Intermediate Hamiltonians for a double Gaussian well in two dimensions

In the continuum in two dimensions, H = −∇² + V(r) (ħ = 1, mass ½), with V(r) = −50e^(−r²) − 30e^(−4r²). Bound the lowest level E with |m| = 1 and with |m| = 2, by splitting off a solvable Coulomb Hamiltonian H₀ and projecting the rest on N functions. Errors, in brackets, are relative to the binding energy.

Bounds are rounded outwards (lower ones down, upper ones up), and the Sturmians' κ and Z in the safe direction. Errors come from the printed numbers.

Write H = H₀ + W with W > 0. By Cauchy–Schwarz, W ≥ Σ|i⟩(B⁻¹)ᵢⱼ⟨j| for any N functions, where Bᵢⱼ = ⟨i|1/W|j⟩. Bazley takes H₀'s lowest eigenstates, so the levels are bounded below by those of an N×N matrix, but capped at the first level of H₀ that is left out. Ritz's upper bound uses ⟨i|W|j⟩ in place of B⁻¹. Integrals and eigenvalues are enclosed in interval arithmetic, and errors are measured from the middle of a validated node count's interval. The tables give that matrix's lowest eigenvalue, the cap, and the resulting bounds.

For |m| = 1, −37.1026349 < E < −37.1026348, and the next level is between −11.79 and −11.78. The base potential −26/r leaves W = 26/r − 50e^(−r²) − 30e^(−4r²). H₀'s levels begin −676/9, −27.04 and −676/49, and its first two reduced radial functions are r^(3/2) e^(−26r/3) and (1 − 52r/15)r^(3/2) e^(−26r/5). In the first, ⟨1/W⟩ ≈ 0.0584528, whose inverse 17.1078 replaces ⟨W⟩ ≈ 79.6170. For N = 2, with normalized functions, B ≈ [[0.0584528, −0.0850060], [−0.0850060, 0.348754]] and B⁻¹ ≈ [[26.5018, 6.45961], [6.45961, 4.44183]].
N | matrix's lowest | cap | lower | Ritz | lower, next level
1 | −58.003 | −27.04 | −58.1 (57%) | 4.6 (112%) | −27.1 (130%)
2 | −50.13 | −676/49 | −50.2 (35%) | −33.3 (10%) | −21.1 (79%)
3 | −47.94 | −676/81 | −48.0 (29%) | −34.4 (7.3%) | −21.1 (79%)
4 | −47.08 | −676/121 | −47.1 (27%) | −34.8 (6.2%) | −21.1 (79%)
6 | −46.39 | −676/225 | −46.4 (25%) | −35.1 (5.4%) | −21.1 (79%)

The deeper base −89/r, tuned for N = 6, has the levels −7921/9, −316.84 and −7921/49. In its lowest state, ⟨1/W⟩ ≈ 0.0008188835, whose inverse 1221.17 replaces ⟨W⟩ ≈ 1681.17. For N = 2, with normalized functions, B ≈ [[0.000818883, −0.000337149], [−0.000337149, 0.00278690]] and B⁻¹ ≈ [[1285.19, 155.477], [155.477, 377.631]].
N | matrix's lowest | cap | lower | Ritz | lower, next level
1 | 341.1 | −316.84 | −317 (754%) | 802 (2260%) | −317 (2590%)
2 | 0.97 | −7921/49 | −162 (337%) | 23.4 (163%) | −162 (1270%)
3 | −35.05 | −7921/81 | −97.8 (164%) | −33.1 (11%) | −97.8 (730%)
4 | −37.1214 | −7921/121 | −65.5 (77%) | −37.075 (0.074%) | −65.5 (456%)
6 | −37.1217 | −7921/225 | −37.122 (0.052%) | −37.080 (0.061%) | −35.3 (200%)
The cap sets the lower bound on E at N = 1, 2, 3 and 4.

Bound Coulomb states are not complete, but the Sturmians Sₙ, which are r^(3/2) e^(−κr) times Laguerre polynomials orthonormal in the weight 1/r, are. With a base −Z/r, they make H₀ + κ² diagonal, with entries 2κ(n + 1.5) − Z for n = 0, 1, …. Projecting W on Sₙ/r then proves E ≥ −κ² if that diagonal plus B⁻¹ is positive, and no omitted entry is negative. Any Z ≥ 26 keeps W positive, and Z is taken about as large as the omitted entries allow. The Ritz column uses its own κ, at which −κ² is its result. For N = 1, κ = 6.127 and Z = 30.6 give the entries −12.219 and 0.035, and B⁻¹ ≈ 12.2227 lifts the first to 0.0037. For N = 2, κ = 6.0993 and Z = 42 give the entries −23.7021, −11.5035 and 0.6951. Then B ≈ [[0.04013612, −0.009142869], [−0.009142869, 0.04622345]], and the sum [[2.38870, 5.16069], [5.16069, 11.1513]] has determinant 0.0044.
N | κ | Z | lower | Sturmian Ritz | time
1 | 6.127 | 30.6 | −37.55 (1.2%) | −30.4 (18%) | 0.2 s
2 | 6.0993 | 42 | −37.202 (0.27%) | −36.90 (0.55%) | 0.4 s
3 | 6.0923 | 54 | −37.117 (0.039%) | −36.94 (0.44%) | 0.7 s
4 | 6.091257 | 67 | −37.10342 (0.0021%) | −37.075 (0.074%) | 0.8 s
6 | 6.091201 | 91 | −37.102730 (0.00026%) | −37.1011 (0.0041%) | 1.3 s
From below, three Sturmians beat the best result with six bound states.

For |m| = 2, −20.604923 < E < −20.604922, and the next level is between −3.095 and −3.094. With the base −26/r, H₀'s levels begin −27.04, −676/49 and −676/81, and its first two reduced radial functions are r^(5/2) e^(−26r/5) and (1 − 52r/35)r^(5/2) e^(−26r/7). In the first, ⟨1/W⟩ ≈ 0.335629, whose inverse 2.97948 replaces ⟨W⟩ ≈ 8.49218. For N = 2, with normalized functions, B ≈ [[0.3356285, 0.02948433], [0.02948433, 0.1150958]] and B⁻¹ ≈ [[3.04808, −0.780833], [−0.780833, 8.88844]].
N | matrix's lowest | cap | lower | Ritz | lower, next level
1 | −24.06 | −676/49 | −24.1 (17%) | −18.5 (10%) | −13.8 (346%)
2 | −24.02 | −676/81 | −24.1 (17%) | −18.7 (9.2%) | −8.35 (170%)
3 | −24.02 | −676/121 | −24.1 (17%) | −18.9 (8.3%) | −5.59 (81%)
4 | −24.02 | −4 | −24.1 (17%) | −19.0 (7.8%) | −5.01 (62%)
6 | −24.01 | −676/289 | −24.1 (17%) | −19.1 (7.3%) | −5.00 (62%)

The deeper base −76/r, tuned for N = 6, has the levels −231.04, −5776/49 and −5776/81. In its lowest state, ⟨1/W⟩ ≈ 0.00329876, whose inverse 303.144 replaces ⟨W⟩ ≈ 388.987. For N = 2, with normalized functions, B ≈ [[0.00329876, −0.00137142], [−0.00137142, 0.00829469]] and B⁻¹ ≈ [[325.519, 53.8204], [53.8204, 129.458]].
N | matrix's lowest | cap | lower | Ritz | lower, next level
1 | 72.10 | −5776/49 | −117.9 (472%) | 158 (867%) | −118 (3710%)
2 | −14.90 | −5776/81 | −71.4 (247%) | −9.6 (53%) | −71.4 (2210%)
3 | −20.60348 | −5776/121 | −47.8 (132%) | −20.588 (0.082%) | −47.8 (1440%)
4 | −20.60762 | −5776/169 | −34.2 (66%) | −20.592 (0.063%) | −34.2 (1010%)
6 | −20.60801 | −5776/289 | −20.6081 (0.015%) | −20.5969 (0.039%) | −20.0 (546%)
The cap sets the lower bound on E at N = 1, 2, 3 and 4.

With Sturmians, the entries are 2κ(n + 2.5) − Z. For N = 1, κ = 4.617 and Z = 32.3 give the entries −9.215 and 0.019, and B⁻¹ ≈ 9.21741 lifts the first to 0.0024. For N = 2, κ = 4.554 and Z = 40 give the entries −17.23, −8.122 and 0.986. Then B ≈ [[0.058016594, −0.00063613219], [−0.00063613219, 0.046161397]], and the sum [[0.0090527, 0.23756], [0.23756, 13.544]] has determinant 0.066.
N | κ | Z | lower | Sturmian Ritz | time
1 | 4.617 | 32.3 | −21.32 (3.5%) | −19.62 (4.8%) | 0.2 s
2 | 4.554 | 40 | −20.74 (0.66%) | −19.62 (4.8%) | 0.8 s
3 | 4.5411 | 49 | −20.622 (0.083%) | −20.40 (0.99%) | 0.8 s
4 | 4.53981 | 59 | −20.6099 (0.024%) | −20.588 (0.082%) | 1.1 s
6 | 4.539302 | 77 | −20.60527 (0.0017%) | −20.5975 (0.036%) | 2.0 s
From below, six Sturmians beat the best result with six bound states.